Proving Temple's hypothesis for ¹A′, ³A′ and ³A″ in He₂H³⁺ (isosceles triangle with apex angle 75°, R = 1.25 bohr)

Two electrons move in the continuum around fixed nuclei: He(1) and H are each a distance R from He(2), at an angle of 75°, where R = 1.25. In atomic units Ĥ = h₁ + h₂ + 1/r₁₂, with h = −∇²/2 − 2/r_He(1) − 2/r_He(2) − 1/r_H. Energies omit the nuclear repulsion, 2/1.25 + 4/1.25 + 2/1.522 ≈ 6.114. The point group is Cs, with He(1) at (0.73, 0, 0), He(2) at (−0.45, −0.42, 0) and H at (−0.55, 0.83, 0). In each of the sectors ¹A′ (totally symmetric), ³A′ and ³A″ (transforming like z), the levels are E₀ ≤ E₁ ≤ …, with each multiplet counted once. How much repulsion must a bound on E₁ keep for Temple's inequality to bound E₀?

Bounds are rounded outwards (lower ones and ρ down, upper ones up). Gaps and widths come from the printed numbers, and the gaps are rounded up.

For a normalized ψ of K symmetrized correlated Gaussians, λ = ⟨Ĥ⟩ is an upper bound and r = (Ĥ − λ)ψ is the residual. If λ < ρ ≤ E₁, then (Ĥ − E₀)(Ĥ − ρ) ≥ 0, which gives Temple's E₀ ≥ λ − ‖r‖²/(ρ − λ). Even with half its kinetic energy, h is certified to stay above −6.8. So with T the electrons' kinetic energy and any s > 0, Ĥ + c ≥ (T + s)/2 for c = 13.6 + s/2. Dividing the product by Ĥ + c discounts the residual's short wavelengths, and gives the weighted bound E₀ ≥ λ − μ(ρ + c)/(ρ − λ) for a certified μ ≥ 2⟨r|(T + s)⁻¹|r⟩. Both norms are rounded up far enough to cover the rounding of λ.

The states of h below −0.57 are counted by the eigenvalues above 1 of its Birman–Schwinger kernel. Expanding that in 1950 Sturmians, with a bound on the rest, shows that eigenvalue number 31 is at most 0.965, so there are only 30: 20×a′ + 10×a″. Gaussian orbitals |i⟩ approximate those, and 5×a′ + 3×a″ more, marked °, allow for correlation. Bounds on their residuals prove h ≥ Σ eᵢ|i⟩⟨i| − 0.57(1 − P), where P projects on all 38. These are the main ones used below, with their radius about the centre of charge, their mean inverse distance from each kind of centre (which shows where they sit) and their e:

orbital | √⟨r²⟩ | ⟨1/r_He(1)⟩ | ⟨1/r_He(2)⟩ | ⟨1/r_H⟩ | e
1a′ | 0.873 | 1.41 | 1.59 | 0.84 | −4.773
2a′ | 1.11 | 1.59 | 1.38 | 0.71 | −3.465
3a′ | 1.39 | 0.73 | 0.87 | 1.30 | −2.654
1a″ | 1.55 | 0.74 | 0.77 | 0.65 | −2.233
4a′ | 2.2 | 0.60 | 0.66 | 0.50 | −1.835
6a′ | 2.3 | 0.63 | 0.55 | 0.61 | −1.505
7a′ | 2.6 | 0.55 | 0.52 | 0.42 | −1.360
2a″ | 2.3 | 0.54 | 0.52 | 0.48 | −1.350
3a″ | 2.5 | 0.46 | 0.49 | 0.50 | −1.289
9a′ | 3.1 | 0.39 | 0.43 | 0.51 | −1.213
4a″ | 3.4 | 0.39 | 0.40 | 0.36 | −1.114
19a′ | 5.5 | 0.24 | 0.26 | 0.28 | −0.703
11a″° | 2.6 | 0.87 | 0.73 | 0.64 | −0.279
24a′° | 2.5 | 1.34 | 1.08 | 0.56 | −0.204

Without repulsion a configuration has its bare energy, the sum of its e. A state with an electron outside P is only known to lie above −4.773 − 0.57 = −5.343, a ceiling on every bound from these orbitals. Bazley's projection restores part of the repulsion: by Cauchy–Schwarz, 1/r₁₂ is at least the operator that is (Q r₁₂ Q)⁻¹ on a set Q of configurations and 0 elsewhere, so that replacement lowers every level. A bound is set either by an eigenvalue of the matrix inside Q or by something left outside. Q starts from the lowest two configurations. Each later step adds the lowest one outside if that holds the bound down, and otherwise the one that gains most at that step. The first few give a certificate: with their bare energies D on a diagonal and a rounded matrix M ≥ Q r₁₂ Q, completing squares in D + M⁻¹ − x leaves as many negative ones as there are eigenvalues below x. That is done with the exact M⁻¹ and shown rounded, without terms under 0.0005, and rounding M and x can leave it a little below the table's row for the same configurations. The conclusions use each table's last row, and not these short certificates. Each table also shows how far below λ the two bounds on E₀ fall with that ρ, rounded up.

¹A′ has 25·26/2 (a′⊗a′) + 13·14/2 (a″⊗a″) = 416 configurations. With K = 256 (45 s), λ = −8.4568692, ‖r‖² = 0.141, s = 2, c = 14.6 and μ = 1.16×10⁻⁵.

added to Q | its bare energy | ρ set by | ρ | ρ − λ | Temple gap | weighted gap
nothing |  | 1a′ 2a′ | −8.238 | 0.2188692 | 0.645 | 0.0003372
(1a′)² | −4.773 − 4.773 = −9.546 | 1a′ 2a′ | −8.238 | 0.2188692 | 0.645 | 0.0003372
1a′ 2a′ | −4.773 − 3.465 = −8.238 | 1a′ 3a′ | −7.427 | 1.0298692 | 0.137 | 0.0000808
1a′ 3a′ | −4.773 − 2.654 = −7.427 | Q's matrix | −7.233 | 1.2238692 | 0.116 | 0.0000699
1a′ 7a′ | −4.773 − 1.360 = −6.133 | Q's matrix | −7.221 | 1.2358692 | 0.115 | 0.0000693
1a′ 24a′° | −4.773 − 0.204 = −4.977 | Q's matrix | −7.207 | 1.2498692 | 0.113 | 0.0000687
1a′ 6a′ | −4.773 − 1.505 = −6.278 | Q's matrix | −7.197 | 1.2598692 | 0.112 | 0.0000682
all 416 |  | Q's matrix | −7.097 | 1.3598692 | 0.104 | 0.0000641

Dropping the repulsion already gives ρ > λ. For the first three, with x = −7.235:

rows of M | rows of M⁻¹, to four decimals | diagonal of D + M⁻¹ − x
1.110  −0.029  −0.089 | 0.9062  0.0282  0.0567 | −1.4048
−0.029  0.997  −0.032 | 0.0282  1.0046  0.0241 | 0.0016
−0.089  −0.032  1.438 | 0.0567  0.0241  0.6995 | 0.5075

The quadratic form is about −1.405(v₁ − 0.020v₂ − 0.040v₃)² + 0.510(v₃ + 0.050v₂)² + 0.0009v₂². Outside Q nothing is below (2a′)² at −6.930, so E₁ ≥ −7.235, against the table's −7.233.

³A′ has 25·24/2 (a′⊗a′) + 13·12/2 (a″⊗a″) = 378 configurations. With K = 256 (47 s), λ = −7.513476, ‖r‖² = 0.155, s = 2, c = 14.6 and μ = 1.49×10⁻⁵.

added to Q | its bare energy | ρ set by | ρ | ρ − λ | Temple gap | weighted gap
nothing |  | 1a′ 3a′ | −7.427 | 0.086476 | 1.80 | 0.001236
1a′ 2a′ | −4.773 − 3.465 = −8.238 | 1a′ 3a′ | −7.427 | 0.086476 | 1.80 | 0.001236
1a′ 3a′ | −4.773 − 2.654 = −7.427 | Q's matrix | −6.833 | 0.680476 | 0.228 | 0.000171
3a′ 4a′ | −2.654 − 1.835 = −4.489 | Q's matrix | −6.824 | 0.689476 | 0.225 | 0.000169
1a′ 9a′ | −4.773 − 1.213 = −5.986 | Q's matrix | −6.816 | 0.697476 | 0.223 | 0.000167
2a′ 6a′ | −3.465 − 1.505 = −4.970 | Q's matrix | −6.813 | 0.700476 | 0.222 | 0.000166
1a′ 19a′ | −4.773 − 0.703 = −5.476 | Q's matrix | −6.811 | 0.702476 | 0.221 | 0.000166
all 378 |  | Q's matrix | −6.788 | 0.725476 | 0.214 | 0.000161

Dropping the repulsion already gives ρ > λ. For the first three, with x = −6.824:

rows of M | rows of M⁻¹, to four decimals | diagonal of D + M⁻¹ − x
1.542  −0.018  0.010 | 0.6486  0.0066  −0.0018 | −0.7654
−0.018  1.683  −0.281 | 0.0066  0.6052  0.0653 | 0.0022
0.010  −0.281  2.602 | −0.0018  0.0653  0.3914 | 2.7264

The quadratic form is about 2.726(v₃ − 0.001v₁ + 0.024v₂)² − 0.765(v₁ − 0.009v₂)² + 0.0006v₂². Outside Q nothing is below 1a′ 4a′ at −6.608, so E₁ ≥ −6.824.

³A″ has 25·13 (a′⊗a″) = 325 configurations. With K = 256 (71 s), λ = −6.366643, ‖r‖² = 0.173, s = 5, c = 16.1 and μ = 3.52×10⁻⁵.

added to Q | its bare energy | ρ set by | ρ | ρ − λ | Temple gap | weighted gap
nothing |  | 1a′ 2a″ | −6.123 | 0.243643 | 0.711 | 0.001442
1a′ 1a″ | −4.773 − 2.233 = −7.006 | 1a′ 2a″ | −6.123 | 0.243643 | 0.711 | 0.001442
1a′ 2a″ | −4.773 − 1.350 = −6.123 | 1a′ 3a″ | −6.062 | 0.304643 | 0.568 | 0.001160
1a′ 3a″ | −4.773 − 1.289 = −6.062 | 1a′ 4a″ | −5.887 | 0.479643 | 0.361 | 0.000750
1a′ 4a″ | −4.773 − 1.114 = −5.887 | 2a′ 1a″ | −5.698 | 0.668643 | 0.259 | 0.000548
2a′ 1a″ | −3.465 − 2.233 = −5.698 | Q's matrix | −5.694 | 0.672643 | 0.258 | 0.000545
1a′ 11a″° | −4.773 − 0.279 = −5.052 | Q's matrix | −5.689 | 0.677643 | 0.256 | 0.000541
all 325 |  | Q's matrix | −5.671 | 0.695643 | 0.249 | 0.000528

Dropping the repulsion already gives ρ > λ. For the first three, with x = −5.695:

rows of M | rows of M⁻¹, to four decimals | diagonal of D + M⁻¹ − x
1.745  −0.008  −0.070 | 0.5737  0.0019  0.0163 | −0.7373
−0.008  2.331  0.013 | 0.0019  0.4290  −0.0022 | 0.0010
−0.070  0.013  2.463 | 0.0163  −0.0022  0.4065 | 0.0395

The quadratic form is about −0.737(v₁ − 0.003v₂ − 0.022v₃)² + 0.0398(v₃ − 0.054v₂)² + 0.0009v₂². Outside Q nothing is below 1a′ 4a″ at −5.887, so E₁ ≥ −5.887.

Below, E₀ is enclosed by λ and the smallest gap. Separate Ritz calculations bound E₁ from above. The width of E₀'s enclosure is given relative to the ionization energy (the ion's ground energy, from a separate trial function, less this level's upper bound: −4.769 + 8.456 = 3.687 for ¹A′, −4.769 + 7.513 = 2.744 for ³A′, −4.769 + 6.366 = 1.597 for ³A″).

sector | leading configurations of E₀ → E₁ (uncertified) | E₀ | width | E₁ | E₁ − E₀
¹A′ | (1a′)² (97%) → 1a′ 2a′ (94%) | [−8.4569333, −8.4568692] | 0.0017% | [−7.097, −7.008] | [1.359, 1.449]
³A′ | 1a′ 2a′ (99%) → 1a′ 3a′ (98%) | [−7.513637, −7.513476] | 0.0059% | [−6.788, −6.759] | [0.725, 0.755]
³A″ | 1a′ 1a″ (97%) → 1a′ 2a″ (92%) | [−6.367171, −6.366643] | 0.033% | [−5.671, −5.652] | [0.695, 0.716]

The second Ritz value of ψ's Gaussians, −7.006 in ¹A′, −6.738 in ³A′ and −5.621 in ³A″, is above E₁ and would be a false ρ. The lowest triplet is ³A′, as the same methods give ³A″ ≥ −6.367171.